Limits on short-range order in an alloy on the fcc lattice

The infinite fcc lattice consists of the integer points (x, y, z) with x + y + z even, with metric R² = x² + y² + z². A fraction θ of the sites hold solute atoms (n = 1), and the rest host atoms (n = 0). Each symmetry class of pairs has a mean P = ⟨nᵢnⱼ⟩ and a Warren–Cowley parameter α = (P − θ²)/(θ − θ²).

class | R² | example | pairs per site
1 | 2 | (0,0,0) to (1,1,0) | 6
2 | 4 | (0,0,0) to (2,0,0) | 3
4 | 8 | (0,0,0) to (2,2,0) | 6
5 | 10 | (0,0,0) to (3,1,0) | 12

Bound α₅ from both sides, over all arrangements with (θ, α₁, α₂, α₄) = (1/2, 0, −0.9, 0.8), (1/6, 0.05, −0.2, 0.15), (1/2, 0.05, −0.5, 0.6) or (2/5, −0.25, 0.2, −0.15).

An inequality that holds in every state of a small cluster can be averaged over all the cluster's symmetry images. That makes it a linear constraint on the moments (θ, P₁, P₂, P₄, P₅) in any configuration, periodic or not. Below, a, b, c, … are the values on a cluster's sites, in order, and brackets give the classes of their pairs. Coexisting domains of periodic structures attain any weighted mean of their moments.

For (1/2, 0, −0.9, 0.8), P = (1 + α)/4.
On the equilateral triangle a (0,0,0), b (1,1,0), c (1,0,1) [all pairs in class 1], the integer N = a+b+c has ⟨N⟩ = 3θ and ⟨N²⟩ = 3θ + 6P₁, so (N−1)(N−2) ≥ 0 gives L₁ = 1 − 3θ + 3P₁ ≥ 0.
P₁ = (3θ + L₁ − 1)/3 ≥ 1/6, so α₁ ≥ −1/3. Let I be solute atoms only where y ≡ 0 mod 2 (2-site cell, L1₀ order), with moments (1/2, 1/6, 1/2, 1/2, 1/6). Pure I attains it.
On (0,0,0), (1,1,0) [in class 1], L₂ = ⟨a(1−b)⟩ = θ − P₁ ≥ 0.
P₁ = θ − L₂ ≤ 1/2, so α₁ ≤ 1. Let II be the pure host, with moments (0, 0, 0, 0, 0). Let III be the pure solute, with moments (1, 1, 1, 1, 1). The mixture (1/2) II + (1/2) III attains it.

Now fix α₁ = 0, so that P₁ = 1/4.
Trivially P₂ ≥ 0, so α₂ ≥ −1. Let IV be solute atoms only where x + y − z ≡ 0 mod 4 (2-site cell, L1₁ order), with moments (1/2, 1/4, 0, 1/2, 1/4). Pure IV attains it.
On (0,0,0), (2,0,0) [in class 2], L₃ = ⟨b(1−a)⟩ = θ − P₂ ≥ 0.
P₂ = θ − L₃ ≤ 1/2, so α₂ ≤ 1. Let V be solute atoms only at (0,0,0), with periods (2,0,0), (0,2,0), (0,0,2) (4-site cell, L1₂ order), with moments (1/4, 0, 1/4, 1/4, 0). The mixture (1/3) V + (1/2) I + (1/6) III attains it.

Now fix α₂ = −0.9, so that P₁ = 1/4 and P₂ = 1/40.
On the right triangle a (0,0,0), b (2,0,0), c (0,2,0) [ab, ac in class 2; bc in 4], (a+b+c−1)(a+b+c−2) ≥ 0 gives L₄ = 1 − 3θ + 2P₂ + P₄ ≥ 0.
P₄ = 3θ + L₄ − 1 − 2P₂ ≥ 9/20, so α₄ ≥ 4/5. Let VI be solute atoms only where x − z ≡ 0, 1 mod 4 (4-site cell, space group Pmmn), with moments (1/2, 1/4, 1/6, 1/6, 1/4). The mixture (17/20) IV + (3/20) VI attains it.
On (0,0,0), (2,2,0) [in class 4], L₅ = ⟨b(1−a)⟩ = θ − P₄ ≥ 0.
P₄ = θ − L₅ ≤ 1/2, so α₄ ≤ 1. The mixture (1/160) II + (3/80) I + (19/20) IV + (1/160) III attains it.

Now fix α₄ = 0.8, so that P₁ = 1/4, P₂ = 1/40 and P₄ = 9/20.
On a (0,0,0), b (2,0,0), c (−1,1,0), d (0,2,0), e (2,2,0) [ac, cd in 1; ab, ad, be, de in 2; ae, bd in 4; bc, ce in 5], N = a+b+c+d+e has ⟨N⟩ = 5θ and ⟨N²⟩ = 5θ + 4P₁ + 8P₂ + 4P₄ + 4P₅, so (N−2)(N−3) ≥ 0 gives L₆ = 3 − 10θ + 2P₁ + 4P₂ + 2P₄ + 2P₅ ≥ 0.
P₅ = (10θ + L₆ − 3 − 2P₁ − 4P₂ − 2P₄)/2 ≥ 1/4, so α₅ ≥ 0. The mixture (17/20) IV + (3/20) VI attains it.
On the sites of L₆, N = a+b−c+d+e has ⟨N⟩ = 3θ and ⟨N²⟩ = 5θ − 4P₁ + 8P₂ + 4P₄ − 4P₅, so (N−1)(N−2) ≥ 0 gives L₇ = 1 − 2θ − 2P₁ + 4P₂ + 2P₄ − 2P₅ ≥ 0.
P₅ = (1 − 2θ − 2P₁ + 4P₂ + 2P₄ − L₇)/2 ≤ 1/4, so α₅ ≤ 0. The mixture (17/20) IV + (3/20) VI attains it. That forces α₅ = 0.

For (1/6, 0.05, −0.2, 0.15), P = (1 + 5α)/36, so P₁ = 5/144, P₂ = 0 and P₄ = 7/144.
Trivially P₅ ≥ 0, so α₅ ≥ −1/5. Let VII be solute atoms only at (0,0,0), (2,3,1), (3,1,2), (1,2,3), with periods (4,0,0), (0,4,0), (0,0,4) (32-site cell, space group P4₁32), with moments (1/8, 0, 0, 0, 0). Let VIII be solute atoms only at (0,0,0), with periods (2,2,0), (2,0,2), (0,2,2) (8-site cell, space group Fm-3m), with moments (1/8, 0, 0, 1/8, 0). Let IX be solute atoms only where x + y − z ≡ 0 mod 3 (3-site cell, space group P-3m1), with moments (1/3, 1/6, 0, 1/6, 0). The mixture (1/72) II + (2/3) VII + (1/9) VIII + (5/24) IX attains it.
On a (1,−1,0), b (0,0,0), c (2,0,0), d (−1,1,0), e (1,1,0), f (3,1,0), g (0,2,0), k (2,2,0), l (1,3,0), m (1,0,3), o (0,1,3), p (2,1,3), r (1,2,3), add these lines, whose means follow the arrows:
  a + d + f + l + m + o + p + r → 8θ
  be + ce + eg + ek + mo + mp + or + pr → 8P₁
  2(bc + bg + ck + gk) + mr + op → 10P₂
  bk + cg → 2P₄
  −(ag + ak + am + bf + bl + bm + bo + cd + cl + cm + cp + dk + do + em + eo + ep + er + fg + fp + go + gr + kp + kr + lr) → −24P₅
Over 2¹³ states the least sum is 0, so L₈ = 4θ + 4P₁ + 5P₂ + P₄ − 12P₅ ≥ 0.
P₅ = (4θ + 4P₁ + 5P₂ + P₄ − L₈)/12 ≤ 41/576, so α₅ ≤ 5/16. Let X be solute atoms only where 3x + 2y − z ≡ 0, 1 mod 8 (8-site cell, space group C2/c), with moments (1/4, 1/24, 0, 1/24, 1/12). Let XI be solute atoms only at (0,0,0), (1,3,0), (3,0,1), (0,3,1), with periods (2,2,2), (2,−2,2), (−2,2,2) (16-site cell, space group C2/m), with moments (1/4, 1/16, 0, 0, 1/16). Let XII be solute atoms only where 9x + 2y − z ≡ 0, 1, 6, 7, 12, 15 mod 20 (20-site cell, space group P2/c), with moments (3/10, 1/15, 0, 7/60, 1/8). The mixture (29/72) II + (7/36) X + (1/18) XI + (25/72) XII only reaches 61/240. These bounds on α₅ span 43% of a lone pair's range, −1/5 to 1.

For (1/2, 0.05, −0.5, 0.6), P = (1 + α)/4, so P₁ = 21/80, P₂ = 1/8 and P₄ = 2/5.
On a cluster of 13 sites, optimized weights (not listed), checked on all 2¹³ states, give L₉ = 10 − 28θ + 3P₁ + 7P₂ − 5P₄ + 23P₅ ≥ 0.
P₅ = (28θ + 5P₄ + L₉ − 10 − 3P₁ − 7P₂)/23 ≥ 347/1840, so α₅ ≥ −113/460. Let XIII be solute atoms only where x + 5y − z ≡ 0, 2, 6 mod 12 (6-site cell, space group Cm), with moments (1/2, 5/18, 1/6, 1/3, 1/6). The mixture (1/20) I + (7/20) IV + (3/5) XIII only reaches −13/60.
On the sites of L₈, add:
  4e + a + d + f + l + m + o + p + r → 12θ
  mo + mp + or + pr − (be + ce + eg + ek) → 0, in class 1
  2(bc + bg + ck + gk) + ae + de + ef + el + mr + op → 14P₂
  bk + cg → 2P₄
  −(ag + ak + am + bf + bl + bm + bo + cd + cl + cm + cp + dk + do + fg + fp + go + gr + kp + kr + lr) − 2(em + eo + ep + er) → −28P₅
Over 2¹³ states the least sum is 0, so L₁₀ = 6θ + 7P₂ + P₄ − 14P₅ ≥ 0.
P₅ = (6θ + 7P₂ + P₄ − L₁₀)/14 ≤ 171/560, so α₅ ≤ 31/140. Let XIV be solute atoms only at (0,0,0), (2,2,0), (1,3,0), (1,0,1), (3,2,1), (0,3,1), (1,2,3), (0,2,4), with periods (4,0,0), (2,3,3), (2,3,−3) (36-site cell, space group I4₁/acd), with moments (2/9, 1/27, 0, 5/54, 5/54). Let XV be host atoms only at (0,0,0), (2,0,0), (1,1,0), (0,4,0), (0,2,2), (0,1,3), (0,0,4), with periods (2,2,0), (1,0,3), (−2,3,1) (16-site cell, space group P-1), with moments (9/16, 29/96, 5/24, 37/96, 23/64). Let XVI be host atoms only at (0,0,0), (2,2,0), (1,3,0), (1,0,1), (3,2,1), (0,3,1), (1,2,3), (0,2,4), with periods (4,0,0), (2,3,3), (2,3,−3) (36-site cell, space group I4₁/acd), with moments (7/9, 16/27, 5/9, 35/54, 35/54). The mixture (39/280) XIV + (1/21) XII + (157/420) IV + (12/35) XV + (27/280) XVI only reaches 121/630. These bounds on α₅ span 23% of a lone pair's range, −1 to 1.

For (2/5, −0.25, 0.2, −0.15), P = (4 + 6α)/25, so P₁ = 1/10, P₂ = 26/125 and P₄ = 31/250.
On the tetrahedron a (0,0,0), b (3,1,0), c (3,0,1), d (0,1,1) [ad, bc in 1; ab, ac, bd, cd in 5], N = a+b+c+d has ⟨N⟩ = 4θ and ⟨N²⟩ = 4θ + 4P₁ + 8P₅, so (N−1)(N−2) ≥ 0 gives L₁₁ = 1 − 4θ + 2P₁ + 4P₅ ≥ 0.
P₅ = (4θ + L₁₁ − 1 − 2P₁)/4 ≥ 1/10, so α₅ ≥ −1/4. Let XVII be solute atoms only at (0,0,0), (1,3,0), (3,3,0), (0,1,1), (2,1,1), (1,2,1), (0,0,2), (2,0,2), (3,3,2), (2,1,3), (1,2,3), (3,2,3), with periods (4,0,0), (0,4,0), (0,0,4) (32-site cell, space group P4₁2₁2), with moments (3/8, 1/12, 1/6, 1/12, 1/12). Let XVIII be solute atoms only at (0,0,0), (1,0,1), (1,0,3), with periods (2,2,0), (2,0,2), (0,2,2) (8-site cell, space group I4/mmm), with moments (3/8, 1/12, 1/4, 3/8, 1/12). Let XIX be solute atoms only where 2x + z ≡ 0, 1 mod 4 (4-site cell, chalcopyrite-like order), with moments (1/2, 1/6, 1/3, 1/6, 1/6). The mixture (4/625) V + (444/625) XVII + (48/625) XVIII + (129/625) XIX attains it.
On a (1,1,−2), b (1,0,−1), c (0,1,−1), d (0,0,0), e (2,0,0), f (1,1,0), g (3,1,0), k (0,2,0), l (1,3,0), m (1,0,1), o (0,1,1), p (2,1,1), r (1,2,1), add:
  5(a + g + l) − 3(b + c + d + e + k + m + o + p + r) − 6f → −18θ
  4(df + fm + fo) + 3(bf + cf + ef + fk + fp + fr) + 2(dm + do + mo) + bc + bd + be + cd + ck + em + ep + ko + kr + mp + or + pr − (ab + ac + eg + gp + kl + lr) → 42P₁
  bm + co + de + dk + mr + op − 4(af + fg + fl) → −6P₂
  2(ag + al + gl) + br + cp + ek → 9P₄
  −(ap + ar + bl + cg + el + gk) − 2(am + ao + dg + dl + go + lm) → −18P₅
  bk + bo + bp + ce + cm + cr + dp + dr + eo + er + km + kp − (ae + ak + bg + cl + gr + lp) − 2(ad + gm + lo) → 0, in a further class 3, with R² = 6
Over 2¹³ states the least sum is −6, so L₁₂ = 2 − 6θ + 14P₁ − 2P₂ + 3P₄ − 6P₅ ≥ 0.
P₅ = (2 − 6θ + 14P₁ − 2P₂ + 3P₄ − L₁₂)/6 ≤ 239/1500, so α₅ ≤ −1/360. Let XX be solute atoms only at (0,0,−2), (1,0,−1), (0,−4,0), (0,−2,0), (−1,−1,0), (0,0,0), (−1,1,0), (2,1,1), (−1,2,1), (1,2,1), (−1,−1,2), (1,−1,2), (0,0,2), (0,2,2), (0,1,3), (2,1,3), (2,0,4), (0,1,5), (2,1,5), (1,2,5), (2,0,6), with periods (3,0,−3), (0,3,−3), (4,4,4) (54-site cell, space group P3₂21), with moments (7/18, 5/54, 5/27, 7/54, 4/27). Let XXI be solute atoms only where 2x + z ≡ 0, 1 mod 5 (5-site cell, space group C2/m), with moments (2/5, 1/10, 1/5, 1/10, 3/20). Let XXII be solute atoms only where 5x + z ≡ 0, 2, 4, 7 mod 10 (10-site cell, space group Cmmm), with moments (2/5, 1/10, 1/3, 4/15, 3/20). Let XXIII be solute atoms only at (0,1,−1), (0,0,0), (0,1,1), (1,1,2), (0,1,3), with periods (1,2,−1), (−1,2,1), (3,0,3) (12-site cell, space group C222), with moments (5/12, 1/9, 2/9, 5/24, 11/72). The mixture (189/1375) XX + (391/550) XXI + (3/50) XXII + (126/1375) XXIII only reaches −1/24. These bounds on α₅ span 15% of a lone pair's range, −2/3 to 1. They rule out α₅ = 0.

The searches whose results were kept took 7 s.